Inner projections for two electrons on a sphere

Two electrons on the surface of a sphere in ℝ³ have H = −½(∇₁² + ∇₂²) + V, with V = 10/r along the chord r, for unit radius. For a radius of 10 bohr the energy is E/100 hartree. E is the second level of symmetry ¹Fᵉ, whose states are functions of r times (ζ₁z₂ − ζ₂z₁)(ζ₁² − ζ₂²), with ζ = x + iy.

Bounds are rounded outwards (lower ones down, upper ones up). Gaps come from the printed numbers.

Write the state as f(r) times the free state with orbital momenta 1 and 3. On f, H = 7 + K + V, and means ⟨…⟩ have the weight r⁵(4 − r²)² on [0, 2]. Here Krᵏ = ¼k(k + 10) rᵏ − k(k + 4) rᵏ⁻², so Kr = −5/r + (11/4)r and Kr² = −12 + 6r². Its levels are 0, 6, 14, 24, … ⟨Krᵏ⟩ = 0 and ⟨r⟩ = 320/231 give ⟨r⁻¹⟩ = 16/21, ⟨r²⟩ = 2, ⟨r³⟩ = 1280/429, ⟨r⁴⟩ = 32/7 and ⟨r⁵⟩ = 1024/143.

Schwarz's inequality gives V ≥ |g⟩⟨g|/⟨g²/V⟩ for any g. Choosing g = (K − ε)f makes this weaker repulsion solvable: it lifts as many of K's levels above ε as the quadratic form G = ⟨fg⟩ + ⟨g²/V⟩ has negative directions. Try f = 1 − (1/2)r², with Kf = 6 − 3r² and 1/V = r/10:
⟨f²⟩ = ⟨1 − r² + (1/4)r⁴⟩ = 1 − 2 + 8/7 = 1/7
⟨rf²⟩ = ⟨r − r³ + (1/4)r⁵⟩ = 320/231 − 1280/429 + 256/143 = 192/1001.
So G = (96/5005)(ε − 6)² − (1/7)(ε − 6), negative from 6.000 to 13.448. Hence E − 7 ≥ 13.447.

At ε = 13.99, one of two levels must be lifted:
f = 1 + 0.98r − 1.1r²
g = −4.9/r − 0.79 − 11.0152r + 8.789r²
⟨fg⟩ ≈ ⟨−4.9/r − 5.592 − 6.3994r − 1.1369r² + 20.7299r³ − 9.6679r⁴⟩ ≈ −2.809
⟨g²/V⟩ ≈ ⟨2.401/r + 0.7742 + 10.8573r − 6.87282r² + 10.7448r³ − 19.3625r⁴ + 7.72465r⁵⟩ ≈ 2.758.
G ≈ −0.051 < 0, so E − 7 ≥ 13.99. Bazley's projection on 2, 3, 4, 8 and 16 of K's eigenfunctions gives 14.000, 14.147, 14.1544, 14.15847 and 14.158757.

Building f from the first n of 1, r, r², …, with Rayleigh–Ritz in the same, encloses E − 7. Gaps are relative to V's shift of this level, about 8.16.
n | lower | upper | gap | time
3 | 13.99 | 14.25 | 3.2% | 20 ms
4 | 14.1569 | 14.1594 | 0.031% | 10 ms
6 | 14.15877182382 | 14.15877182386 | 4.9×10⁻¹⁰% | 20 ms
So 21.15877182382 ≤ E ≤ 21.15877182386.